Order of two Bloch levels at Γ in a tetragonal lattice with space group P4₃2₁2

A particle in the infinite continuum has H = −∇² + V, with

V = 0.5 C₁ − 0.8 C₂
C₁ = sin x cos z − sin x sin z + sin y cos z + sin y sin z
C₂ = sin(x + y) cos z + sin(x − y) sin z

The coordinates are the phases bᵢ·r of the cell's reciprocal basis, so ∇² = ∂x² + ∂y² + 1.5∂z², with energies in units of ħ²b₁²/2m. Reciprocal vectors G = (h, j, l) have integer entries, and |G|² = h² + j² + 1.5l².

At Bloch vector k = (0, 0, 0), sector A is odd under (x, y, z) → (−y, −x, −z + π) and (−x + π, y + π, −z + 3π/2). Sector B is odd under (−x, −y, z + π) and (x + π, −y + π, −z + π/2). Bound their lowest levels, E_A and E_B, and Δ = E_B − E_A.

Bounds are rounded outwards (lower ones down, upper ones up), and each term in a sum's upper bound is rounded up. Percentages and bounds on Δ come from the printed numbers.

Term by term V ≥ −(0.5×4 + 0.8×2) = −3.6, and subdividing the cell proves V ≥ v = −1.58.

Sector A has symmetrized waves of kinetic energy 1, 2.5, 3.5, …, of which five are needed.

function | kinetic energy t | mean square
f₁ = cos x − cos y | 1 | 1
f₂ = sin x cos z + sin x sin z − sin y cos z + sin y sin z | 2.5 | 1
f₃ = sin(x + y) sin z − sin(x − y) cos z | 3.5 | 1/2
f₄ = sin 2x cos z − sin 2x sin z − sin 2y cos z − sin 2y sin z | 5.5 | 1
f₅ = sin(2x + y) cos z + sin(2x − y) sin z − sin(x + 2y) cos z − sin(x − 2y) sin z | 6.5 | 1

C₁f₁ = f₃ + (1/2) f₄
C₂f₁ = −(1/2) f₂ + (1/2) f₅
Vf₁ = 0.4 f₂ + 0.5 f₃ + 0.25 f₄ − 0.4 f₅

So f₁ has energy θ = 1, and squared couplings (after normalization) w₂ = 0.4² = 0.16, w₃ = 0.5²/2 = 0.125, w₄ = 0.25² = 0.0625 and w₅ = 0.4² = 0.16. W = V − v is nonnegative with mean 1.58 in f₁, so Cauchy–Schwarz gives W ≥ |Wf₁⟩⟨Wf₁|/⟨f₁, Wf₁⟩ (Aronszajn). This rank-one term lifts the lowest level of −∇² + v from −0.58 to at least E, for any E between that and the next level, 0.92, at which Σ w/(t + v − E) ≤ 1.58²/(E + 0.58) − 1.58. At E = 0.56 the left side is 0.16/0.36 + 0.125/1.36 + 0.0625/3.36 + 0.16/4.36 ≤ 0.445 + 0.092 + 0.019 + 0.037 = 0.593 and the right is at least 0.609, so E_A ≥ 0.56. V averages 0 in f₂, so f₁ + u f₂ has energy (1 + 0.8 u + 2.5 u²)/(1 + u²), and u = −0.25 gives E_A ≤ 0.90.

Sector B starts at t = 1, 1.5, 2, …, of which seven are needed.

function | t | mean square
g₁ = sin x | 1 | 1/2
g₂ = cos z − sin z | 1.5 | 1
g₃ = cos y cos z + cos y sin z | 2.5 | 1/2
g₄ = cos(x + y) cos z − cos(x − y) sin z | 3.5 | 1/2
g₅ = cos(x + y) sin z − cos(x − y) cos z | 3.5 | 1/2
g₆ = cos 2x cos z − cos 2x sin z | 5.5 | 1/2
g₇ = cos(2x + y) cos z + cos(2x − y) sin z | 6.5 | 1/2

C₁g₁ = (1/2) g₂ − (1/2) g₄ − (1/2) g₅ − (1/2) g₆
C₂g₁ = (1/2) g₃ − (1/2) g₇
Vg₁ = 0.25 g₂ − 0.4 g₃ − 0.25 g₄ − 0.25 g₅ − 0.25 g₆ + 0.4 g₇

Here θ = 1, and w₂ = 0.25²×2 = 0.125, w₃ = 0.4² = 0.16, w₄ = 0.25² = 0.0625, w₅ = 0.25² = 0.0625, w₆ = 0.25² = 0.0625 and w₇ = 0.4² = 0.16. Now W has mean 1.58, and E = −0.12 lies between −0.58 and −0.08. The sum is 0.125/0.04 + 0.16/1.04 + 0.125/2.04 + 0.0625/4.04 + 0.16/5.04 ≤ 3.125 + 0.154 + 0.062 + 0.016 + 0.032 = 3.389, against 1.58²/0.46 − 1.58 ≥ 3.846, so E_B ≥ −0.12. V averages 0 in g₂, so g₁ + u g₂ has energy (1 + u + 3 u²)/(1 + 2 u²), and u = −0.37 gives E_B ≤ 0.82.

So far −1.02 ≤ Δ ≤ 0.26, which leaves the order open. Now let P project on a sector's n functions of least kinetic energy, listed above or not. Ritz's upper bound ignores the rest. Schur's lower bound keeps the couplings to them, but lowers V to −1.58 among them. Aronszajn's lowers W = V + 1.58 ≥ 0 to WP(PWP)⁻¹PW, and also bounds the second level, which Temple's inequality needs.

sector | n | Ritz (upper) | Schur | Aronszajn | Temple | (upper − best lower)/splitting | time
A | 1 | 1.00 | 0.48 | 0.56 | −0.99 | 259% | 5 ms
A | 3 | 0.856 | 0.794 | 0.797 | 0.708 | 35% | 5 ms
A | 7 | 0.8146 | 0.8108 | 0.8110 | 0.7996 | 2.1% | 5 ms
A | 16 | 0.81181 | 0.81156 | 0.81156 | 0.81004 | 0.15% | 6 ms
A | 36 | 0.8115911 | 0.8115889 | 0.8115889 | 0.8115653 | 0.0013% | 8 ms
B | 1 | 1.00 | −0.21 | −0.12 | no bound | 658% | 4 ms
B | 3 | 0.79 | 0.41 | 0.47 | −4.90 | 188% | 4 ms
B | 7 | 0.686 | 0.626 | 0.630 | 0.284 | 33% | 4 ms
B | 16 | 0.653 | 0.638 | 0.639 | 0.531 | 8.2% | 5 ms
B | 38 | 0.64164 | 0.64140 | 0.64141 | 0.63738 | 0.14% | 6 ms
B | 87 | 0.64143404 | 0.64143316 | 0.64143317 | 0.64140627 | 0.00051% | 18 ms

Hence −0.17015793 ≤ Δ ≤ −0.17015486, and B is lower. Among all the levels at this k (uncertified), E_A is band 5 and E_B is shared by bands 2 and 3.

First-order perturbation theory gives Δ = 0, missing the splitting. Second order gives 1 − 0.16/1.5 − 0.125/2.5 − 0.0625/4.5 − 0.16/5.5 ≈ 0.80035 for A, which is provably too low, by about 6.6% of |Δ|. For B it gives 1 − 0.125/0.5 − 0.16/1.5 − 0.125/2.5 − 0.0625/4.5 − 0.16/5.5 ≈ 0.55035, which is provably too low, by about 54% of |Δ|.

Against E_A ≈ 0.811589 (from a more precise calculation), at n = 7 the Ritz value, 0.814598, is 0.003009 too high and the Schur bound, 0.810876, is 0.000713 too low. The omitted part of the state has mean kinetic energy 9.0 and mean potential −0.1 (uncertified), where the bound assumes −1.58. Giving every omitted function the least of their kinetic energies, 7, makes the Schur bound 0.808978, which multiplies its error by 3.7. Using the floor −3.6 instead makes the Schur bound 0.809067, which multiplies its error by 3.5.